One electron on the bare nuclei of C₂H₅NO (SMILES CCN=O)

The 9 nuclei of C₂H₅NO are fixed by this idealized Z-matrix, in bohr and degrees:
C1
C2 C1 2.85
N3 C2 2.8 C1 110
O4 N3 2.35 C2 112 C1 120
H5 C1 2.05 C2 111 N3 60
H6 C1 2.05 C2 110 N3 180
H7 C1 2.05 C2 111 N3 −60
H8 C2 2.05 C1 111 H5 180
H9 C2 2.05 C1 111 H5 −60
One nonrelativistic electron in ℝ³ has H = −½Δ − Σ Zᵢ/rᵢ in atomic units. We enclose the deepest levels of this ion, C₂H₅NO³¹⁺.

Bounds are rounded outwards (lower ones down, upper ones up). Percentages come from the printed numbers.

Near a nucleus Z, the other 8 attract by Φ + U₁ + U₂ + …, where the multipole Uₗ has the angular mean square (Mₗrˡ)²/(2l+1), so M₁ is the field. Its 1s level should be near e = −Z²/2 − Φ. Distances are shown rounded, but all sums use them unrounded.
C1: Φ = 6/2.85 + 7/4.63 + 8/6.28 + 3×1/2.05 + 2×1/4.06 ≈ 6.847, so e ≈ −24.847. The fields, 0.74 from C2, 0.33 from N3, 0.24 from H5, 0.24 from H6 and 4 more, combine to M₁ = 1.06; M₂ = 0.234 and M₃ = 0.200.
C2: Φ = 6/2.85 + 7/2.8 + 8/4.28 + 2×1/4.06 + 1/4.04 + 2×1/2.05 ≈ 8.191, so e ≈ −26.191. The fields, 0.89 from N3, 0.74 from C1, 0.44 from O4, 0.24 from H8 and 4 more, combine to M₁ = 0.970; M₂ = 0.287 and M₃ = 0.252.
N3: Φ = 6/4.63 + 6/2.8 + 8/2.35 + 2×1/5.12 + 1/6.41 + 2×1/3.96 ≈ 7.896, so e ≈ −32.396. The fields, 1.4 from O4, 0.77 from C2, 0.28 from C1, 0.064 from H8 and 4 more, combine to M₁ = 1.41; M₂ = 0.619 and M₃ = 0.324.
O4: Φ = 6/6.28 + 6/4.28 + 7/2.35 + 1/7.18 + 1/7.92 + 1/6.25 + 1/4.33 + 1/5.59 ≈ 6.172, so e ≈ −38.172. The fields, 1.3 from N3, 0.33 from C2, 0.15 from C1, 0.053 from H8 and 4 more, combine to M₁ = 1.78; M₂ = 0.597 and M₃ = 0.231.

Cutting space into disjoint balls and their exterior, with Neumann conditions, lowers every level. For a nucleus alone in a ball of radius d, the slopes of hydrogen's regular s and p solutions at Zd give floors, in units of Z²: O (d = 1) has its first two levels above −0.501×64 and −0.159×64; N (d = 0.8) has its first two levels above −0.503×49 and −0.181×49; C (d = 0.9) has its first two levels above −0.504×36 and −0.183×36; H (d = 0.6) has no level under −2.557. In N3's ball the others attract by at most Σ Z/(distance − 0.8) ≈ 6/3.83 + 6/2 + 8/1.55 + 2×1/4.32 + 1/5.61 + 2×1/3.16, which rounds up to 11.1. The exterior's potential is harmonic, so it is lowest on some ball's surface. For each ball, here are that attraction, the floors under its first two levels, and the floor under the potential on its surface.
ball | others | first | second | surface
C1 | 9.7 | −27.9 | −16.3 | −16.4
C2 | 11.9 | −30.1 | −18.5 | −18.6
N3 | 11.1 | −35.8 | −20.0 | −19.9
O4 | 9.2 | −41.3 | −19.4 | −17.2
H8 (the worst H) | 11.2 | −13.8 | – | −12.9
So at most 4 levels lie under ρ = −20, set by N3's second level, and the ground energy is at least −41.3, against −512 for the united atom.

With that count, Temple's lower bound lies about σ²/(−20 − e) under the energy of a trial function with variance σ². A plain 1s has σ² ≈ M₁²/Z² + 9M₂²/2Z⁴ + 45M₃²/Z⁶. The factor 1 + Σ Uₗ(1/(lZ²) + r/((l+1)Z)), over l ≤ L, cancels those multipoles and gains about 9M₁²/4Z⁴ + 15M₂²/2Z⁶ + 525M₃²/8Z⁸.
C1: σ² ≈ 1.06²/36 + 0.234²/288 + 0.200²/1037 ≈ 0.031, and with every remainder bounded it is at most 0.032, costing 0.032/4.85 = 0.0066. Polarizing gains 0.0020 + 8.8×10⁻⁶ + 1.6×10⁻⁶, and leaves σ² ≤ 0.00041, 0.00010, 4.9×10⁻⁵ for L = 1, 2, 3.
C2: σ² ≈ 0.970²/36 + 0.287²/288 + 0.252²/1037 ≈ 0.026, and with every remainder bounded it is at most 0.027, costing 0.027/6.19 = 0.0044. Polarizing gains 0.0016 + 1.3×10⁻⁵ + 2.5×10⁻⁶, and leaves σ² ≤ 0.00044, 0.00012, 3.6×10⁻⁵ for L = 1, 2, 3.
N3: σ² ≈ 1.41²/49 + 0.619²/534 + 0.324²/2614 ≈ 0.041, and with every remainder bounded it is at most 0.042, costing 0.042/12.4 = 0.0034. Polarizing gains 0.0019 + 2.4×10⁻⁵ + 1.2×10⁻⁶, and leaves σ² ≤ 0.00082, 8.6×10⁻⁵, 3.3×10⁻⁵ for L = 1, 2, 3.
O4: σ² ≈ 1.78²/64 + 0.597²/910 + 0.231²/5825 ≈ 0.050, and with every remainder bounded it is at most 0.051, costing 0.051/18.2 = 0.0028. Polarizing gains 0.0017 + 1.0×10⁻⁵ + 2.1×10⁻⁷, and leaves σ² ≤ 0.00055, 3.9×10⁻⁵, 2.6×10⁻⁵ for L = 1, 2, 3.

Lehmann's method treats the 4 functions together: if (H−λ)(H−ρ) is negative on the span of m of them, m levels lie between λ and ρ. Terms between sites are bounded by Cauchy–Schwarz. This and Ritz's upper bounds take 0.4 s of interval arithmetic. The table has each level's enclosure without polarization, its widths before rounding as L grows, and the best enclosure.
level | near | L=0 | widths at L=1, 2, 3 | best | width/Φ
1 | O4 | [−38.1751, −38.1722] | 3×10⁻⁵, 2×10⁻⁶, 1×10⁻⁶ | [−38.174061, −38.174058] | 5×10⁻⁵%
2 | N3 | [−32.3989, −32.3955] | 7×10⁻⁵, 7×10⁻⁶, 2×10⁻⁶ | [−32.397435, −32.397432] | 4×10⁻⁵%
3 | C2 | [−26.1954, −26.1910] | 7×10⁻⁵, 2×10⁻⁵, 6×10⁻⁶ | [−26.192727, −26.192720] | 9×10⁻⁵%
4 | C1 | [−24.8540, −24.8473] | 8×10⁻⁵, 2×10⁻⁵, 1×10⁻⁵ | [−24.84938, −24.84936] | 0.0003%

The C levels spread over at least 1.34, from C2 up to C1. To more digits C1's e is in [−24.8473940, −24.8473939], so level 4 lies between 0.00196 and 0.00199 below it. The balls' −41.3 was 8.2% too low.